A sum of squares for two coupled anharmonic coordinates

(a) A particle in two dimensions has H = −∇² + V with V = x⁴/4 + x²y²/2 + y⁴/4 + 4y² (ħ²/2m = 1). E₀ is its lowest energy. Enclose E₀ between a sum of squares and a Gaussian.
(b) As in (a), with V = x⁴/4 + x²y²/2 + 2y⁴ + 4y².
(c) As in (a), with V = x⁴/4 + x²y²/2 + 4y⁴ + 4y².

Bounds are rounded outwards (lower ones down, upper ones up). Gaps and percentages come from the rounded numbers as printed.

(a) For any real vector field W, H = ΣAᵢ†Aᵢ + U with Aᵢ = ∂ᵢ + Wᵢ and U = V + div W − |W|². So E₀ ≥ min U.

W = (2x/3, 2y/3) has div W = 4/3 and |W|² = 4x²/9 + 4y²/9, so
  U = x⁴/4 + x²y²/2 + y⁴/4 − 4x²/9 + 32y²/9 + 4/3
    = (1/4)(x² + y² − 8/9)² + 4y² + 92/81
and E₀ ≥ 92/81 > 1.135.

W = (7x/10, 21y/10) has div W = 14/5 and |W|² = 49x²/100 + 441y²/100, so
  U = x⁴/4 + x²y²/2 + y⁴/4 − 49x²/100 − 41y²/100 + 14/5
    = (1/4)(x² + 9y²/10 − 49/50)² + (19/400)(y² − 1/5)² + x²y²/20 + y²/20 + 1279/500
and E₀ ≥ 1279/500 = 2.558.

Upper bound. Let ψ² be Gaussian with variances (α, β) and mean 0, so that its kinetic energy is 1/(4α) + 1/(4β). Here ⟨V⟩ = 3α²/4 + αβ/2 + 3β²/4 + 4β. With α = 1/2 and β = 1/4, E₀ ≤ (1/2 + 1) + (3/16 + 1/16 + 3/64 + 1) = 179/64 < 2.797.

So 2.558 ≤ E₀ ≤ 2.797, a gap of 8.6% of the zero-point energy. Numerically (uncertified) E₀ ≈ 2.7776. On the same scale the lower bounds 1.135 and 2.558 miss it by 59% and 7.9%, and the upper by 0.70%.

(b) W = (2x/3, 2y/3) has div W = 4/3 and |W|² = 4x²/9 + 4y²/9, so
  U = x⁴/4 + x²y²/2 + 2y⁴ − 4x²/9 + 32y²/9 + 4/3
    = (1/4)(x² + y² − 8/9)² + 7y⁴/4 + 4y² + 92/81
and E₀ ≥ 92/81 > 1.135.

W = (2x/3, 7y/3) has div W = 3 and |W|² = 4x²/9 + 49y²/9, so
  U = x⁴/4 + x²y²/2 + 2y⁴ − 4x²/9 − 13y²/9 + 3
    = (1/4)(x² + y² − 8/9)² + (7/4)(y² − 2/7)² + 1508/567
and E₀ ≥ 1508/567 > 2.659.

Upper bound. Here ⟨V⟩ = 3α²/4 + αβ/2 + 6β² + 4β. With α = 3/5 and β = 1/5, E₀ ≤ (5/12 + 5/4) + (27/100 + 3/50 + 6/25 + 4/5) = 911/300 < 3.037.

So 2.659 ≤ E₀ ≤ 3.037, a gap of 13% of the zero-point energy. Numerically (uncertified) E₀ ≈ 3.0068. On the same scale the lower bounds 1.135 and 2.659 miss it by 62% and 12%, and the upper by 1.0%.

(c) W = (x, y) has div W = 2 and |W|² = x² + y², so
  U = x⁴/4 + x²y²/2 + 4y⁴ − x² + 3y² + 2
    = (1/4)(x² − y² − 2)² + 15y⁴/4 + x²y² + 2y² + 1
and E₀ ≥ 1.

W = (2x/3, 7y/3) has div W = 3 and |W|² = 4x²/9 + 49y²/9, so
  U = x⁴/4 + x²y²/2 + 4y⁴ − 4x²/9 − 13y²/9 + 3
    = (1/4)(x² + y² − 8/9)² + (15/4)(y² − 2/15)² + 1108/405
and E₀ ≥ 1108/405 > 2.73.

Upper bound. Here ⟨V⟩ = 3α²/4 + αβ/2 + 12β² + 4β. With α = 1/2 and β = 1/6, E₀ ≤ (1/2 + 3/2) + (3/16 + 1/24 + 1/3 + 2/3) = 155/48 < 3.23.

So 2.73 ≤ E₀ ≤ 3.23, a gap of 16% of the zero-point energy. Numerically (uncertified) E₀ ≈ 3.201. On the same scale the lower bounds 1.00 and 2.73 miss it by 69% and 15%, and the upper by 0.91%.